Particular solutions in a notched hexagon

The vertices are A(0, 0), B(5, 1), C(3, 2), D(6, 2), E(3, 6) and F(1, 3), anticlockwise. Enclose the lowest eigenvalues of the continuum −∇² with hard walls.

Bounds are rounded outwards (lower ones down, upper ones up), and the relative error ε is rounded up.

In polar coordinates about a corner, with θ = 0 on the next side and continuous across the polygon, write [ν] = J_ν(1.31r) sin νθ. If ν is a multiple of 180°/angle, this vanishes on both adjacent sides. The sum u of the terms below solves −∇²u = 1.31²u exactly, and is fitted to be small on the walls. Every fit starts from an accurate finite-element estimate of the level.

corner | angle | terms | r, θ at (3, 3.5) | value there
A | 60.26° | −1.14[2.987] | 4.610, 38.1° | −0.103
B | 37.87° | −1.73[4.752] | 3.202, −24.8° | 0.289
C | 333.43° | 1.26[0.540] − 0.17[1.080] − 0.03[1.620] + 1.13[2.159] + 0.21[2.699] − 0.83[3.239] − 0.78[3.779] − 0.25[4.319] | 1.500, 90.0° | 0.367
D | 53.13° | 1.8[3.388] | 3.354, 26.6° | 0.745
E | 70.56° | 0.78[2.551] | 2.500, 33.7° | 0.339
F | 164.74° | 0.12[1.093] + 1.28[2.185] − 0.91[3.278] − 1.05[4.370] | 2.062, 122.5° | −0.641

side | u at its midpoint, corner by corner | proved bound on its size along the side
AB | 0.422 − 0.718 − 0.220 + 0.546 = 0.030 | 0.037
BC | −0.120 − 0.239 − 0.045 + 0.384 = −0.020 | 0.033
CD | 0.018 + 0.0004 + 0.038 − 0.048 ≈ 0.008 | 0.043
DE | 0.330 − 0.271 + 0.514 − 0.538 = 0.035 | 0.046
EF | 0.008 + 0.622 − 0.929 + 0.327 = 0.028 | 0.035
FA | −0.647 + 0.636 + 0.057 − 0.038 = 0.008 | 0.069

On the disc of radius 1.35 about (3, 3.5), the angular mean of u is 0.996 J₀(1.31r), whose square integrates to 0.996²π×1.35²(J₀² + J₁²), with J₀ = 0.358 and J₁ = 0.581 at the rim. So ‖u‖ ≥ 1.62. Then ε = (wall maximum)√area/‖u‖ ≤ 0.069√17/1.62 ≤ 0.18, and Moler–Payne puts a level between 1.31²/(1 ± ε), in [1.45, 2.10]. It is λ₁, since finite elements prove λ₂ ≥ 2.73. Longer sums, with the wavenumber refitted, give:

terms | relative error ε | lower | upper | time
24 | 0.012 | 1.723 | 1.766 | 0.5 s
32 | 0.0044 | 1.737 | 1.753 | 0.7 s
40 | 0.0017 | 1.7419 | 1.7479 | 0.8 s
48 | 0.00049 | 1.7440 | 1.7458 | 0.9 s

With one corner left out and all 40 terms placed at the others, ε is useless without C (ν = 0.540), 0.031 without F (ν = 1.093), 0.0019 without B (ν = 4.752), 0.0015 without A (ν = 2.987), 0.0014 without D (ν = 3.388) and 0.00097 without E (ν = 2.551).

Higher levels are enclosed in the same way, and numbered by finite-element bounds on their neighbours.

level | the one before ≤ | the next ≥ | ε, 48 terms | enclosure
2 | 1.75 | 4.47 | 0.00036 | 2.7690 to 2.7711
3 | 2.78 | 4.82 | 0.00026 | 4.5335 to 4.5359
4 | 4.54 | 6.27 | 0.00047 | 4.9031 to 4.9078